Testing ten moments of two boson modes

The a are boson annihilation operators. Does any state have these means?
  (a) ⟨a₁³⟩ = −0.2, ⟨a₁a₂⟩ = 0.1, ⟨a₁†a₁⟩ = 0.6, ⟨a₂†a₂⟩ = 0.5, ⟨a₂†a₁²⟩ = 0.2, ⟨a₂†a₂²⟩ = 0, ⟨a₁†²a₁²⟩ = 0.1, ⟨a₂†a₁a₂⟩ = 0.2, ⟨a₂†²a₂²⟩ = 0, ⟨a₂†a₁²a₂⟩ = 0
  (b) ⟨a₁³⟩ = 0, ⟨a₁a₂⟩ = −0.4, ⟨a₁†a₁⟩ = 0.8, ⟨a₂†a₂⟩ = 0.7, ⟨a₂†a₁²⟩ = 0.2, ⟨a₂†a₂²⟩ = 0.1, ⟨a₁†²a₁²⟩ = 0.1, ⟨a₂†a₁a₂⟩ = −0.2, ⟨a₂†²a₂²⟩ = 0.3, ⟨a₂†a₁²a₂⟩ = −0.3
  (c) ⟨a₁³⟩ = −0.1, ⟨a₁a₂⟩ = −0.32, ⟨a₁†a₁⟩ = 0.32, ⟨a₂†a₂⟩ = 0.36, ⟨a₂†a₁²⟩ = 0.08, ⟨a₂†a₂²⟩ = 0.28, ⟨a₁†²a₁²⟩ = 0.26, ⟨a₂†a₁a₂⟩ = 0.28, ⟨a₂†²a₂²⟩ = 0.16, ⟨a₂†a₁²a₂⟩ = 0.2
  (d) ⟨a₁³⟩ = 0.2, ⟨a₁a₂⟩ = 0.15, ⟨a₁†a₁⟩ = 0.45, ⟨a₂†a₂⟩ = 1.15, ⟨a₂†a₁²⟩ = −0.4, ⟨a₂†a₂²⟩ = −0.4, ⟨a₁†²a₁²⟩ = 0.2, ⟨a₂†a₁a₂⟩ = 0.1, ⟨a₂†²a₂²⟩ = 0.7, ⟨a₂†a₁²a₂⟩ = −0.1

(a) For A = x₁·a₁† + x₂·a₂ + x₃·a₁² + x₄·a₂†a₂ with real x, every state has ⟨A†A⟩ = xᵀMx ≥ 0. Here Mᵢⱼ is the real part of ⟨Oᵢ†Oⱼ⟩, for the operators O in A. The given means are real, so the adjoint of each operator has the same mean:
  M₁₁ = 1 + ⟨a₁†a₁⟩; M₁₂ = ⟨a₁a₂⟩; M₁₃ = ⟨a₁³⟩; M₁₄ = ⟨a₂†a₁a₂⟩
  M₂₂ = ⟨a₂†a₂⟩; M₂₃ = ⟨a₂†a₁²⟩; M₂₄ = ⟨a₂†a₂²⟩
  M₃₃ = ⟨a₁†²a₁²⟩; M₃₄ = ⟨a₂†a₁²a₂⟩
  M₄₄ = ⟨a₂†a₂⟩ + ⟨a₂†²a₂²⟩
With the given numbers, M = [[1.6, 0.1, −0.2, 0.2], [0.1, 0.5, 0.2, 0], [−0.2, 0.2, 0.1, 0], [0.2, 0, 0, 0.5]]. No principal 2 × 2 minor is negative. Completing squares,
  10xᵀMx = (1/5)(2x₁ + 5x₄)² + (−2x₁ + 2x₂ + x₃)² + (5x₁ + x₂)² − (69/5)x₁².

The squared forms are independent, so a negative coefficient makes xᵀMx negative for some x, and no state has these means. For example, A = a₁† − 2a₂ + 5a₁² demands 1 − 4⟨a₁a₂⟩ + ⟨a₁†a₁⟩ + 4⟨a₂†a₂⟩ − 20⟨a₂†a₁²⟩ + 10⟨a₁³⟩ + 25⟨a₁†²a₁²⟩ ≥ 0, but 1 − 4·0.1 + 0.6 + 4·0.5 − 20·0.2 + 10·(−0.2) + 25·0.1 = −0.3.

(b) With the given numbers, M = [[1.8, −0.4, 0, −0.2], [−0.4, 0.7, 0.2, 0.1], [0, 0.2, 0.1, −0.3], [−0.2, 0.1, −0.3, 1]]. Completing squares,
  10xᵀMx = (2x₂ + x₃ − 3x₄)² + (−2x₁ + 7x₂ + x₄)² + (2/7)(7x₁ + 5x₂)² − (372/7)x₂².

No state has these means: A = a₂ − 2a₁² − a₂†a₂ demands 2⟨a₂†a₂⟩ − 4⟨a₂†a₁²⟩ − 2⟨a₂†a₂²⟩ + 4⟨a₂†a₁²a₂⟩ + 4⟨a₁†²a₁²⟩ + ⟨a₂†²a₂²⟩ ≥ 0, but 2·0.7 − 4·0.2 − 2·0.1 + 4·(−0.3) + 4·0.1 + 0.3 = −0.1.

(c) With the given numbers, M = [[1.32, −0.32, −0.1, 0.28], [−0.32, 0.36, 0.08, 0.28], [−0.1, 0.08, 0.26, 0.2], [0.28, 0.28, 0.2, 0.52]]. Completing squares,
  50xᵀMx = (2/9)(−8x₁ + 9x₂ + 2x₃ + 7x₄)² + (1/306)(119x₁ + 31x₃ + 68x₄)² + (1/22)(11x₁ − 27x₃)² − (4519/187)x₃².

No state has these means: A = a₁† + 2a₂ + a₁² − 2a₂†a₂ demands 1 + 4⟨a₁a₂⟩ + ⟨a₁†a₁⟩ + 8⟨a₂†a₂⟩ − 4⟨a₂†a₁a₂⟩ + 4⟨a₂†a₁²⟩ + 2⟨a₁³⟩ − 8⟨a₂†a₂²⟩ − 4⟨a₂†a₁²a₂⟩ + ⟨a₁†²a₁²⟩ + 4⟨a₂†²a₂²⟩ ≥ 0, but 1 + 4·(−0.32) + 0.32 + 8·0.36 − 4·0.28 + 4·0.08 + 2·(−0.1) − 8·0.28 − 4·0.2 + 0.26 + 4·0.16 = −0.22.

(d) With the given numbers, M = [[1.45, 0.15, 0.2, 0.1], [0.15, 1.15, −0.4, −0.4], [0.2, −0.4, 0.2, −0.1], [0.1, −0.4, −0.1, 1.85]]. Completing squares,
  20xᵀMx = (2x₁ − 4x₂ + 2x₃ − x₄)² + (1/7)(11x₁ + 7x₂ − 12x₄)² + (2/189)(27x₁ + 80x₄)² − (1412/27)x₄².

No state has these means: A = a₁† − 2a₂ − 4a₁² − a₂†a₂ demands 1 − 4⟨a₁a₂⟩ + ⟨a₁†a₁⟩ + 5⟨a₂†a₂⟩ − 2⟨a₂†a₁a₂⟩ + 16⟨a₂†a₁²⟩ − 8⟨a₁³⟩ + 4⟨a₂†a₂²⟩ + 8⟨a₂†a₁²a₂⟩ + 16⟨a₁†²a₁²⟩ + ⟨a₂†²a₂²⟩ ≥ 0, but 1 − 4·0.15 + 0.45 + 5·1.15 − 2·0.1 + 16·(−0.4) − 8·0.2 + 4·(−0.4) + 8·(−0.1) + 16·0.2 + 0.7 = −0.1.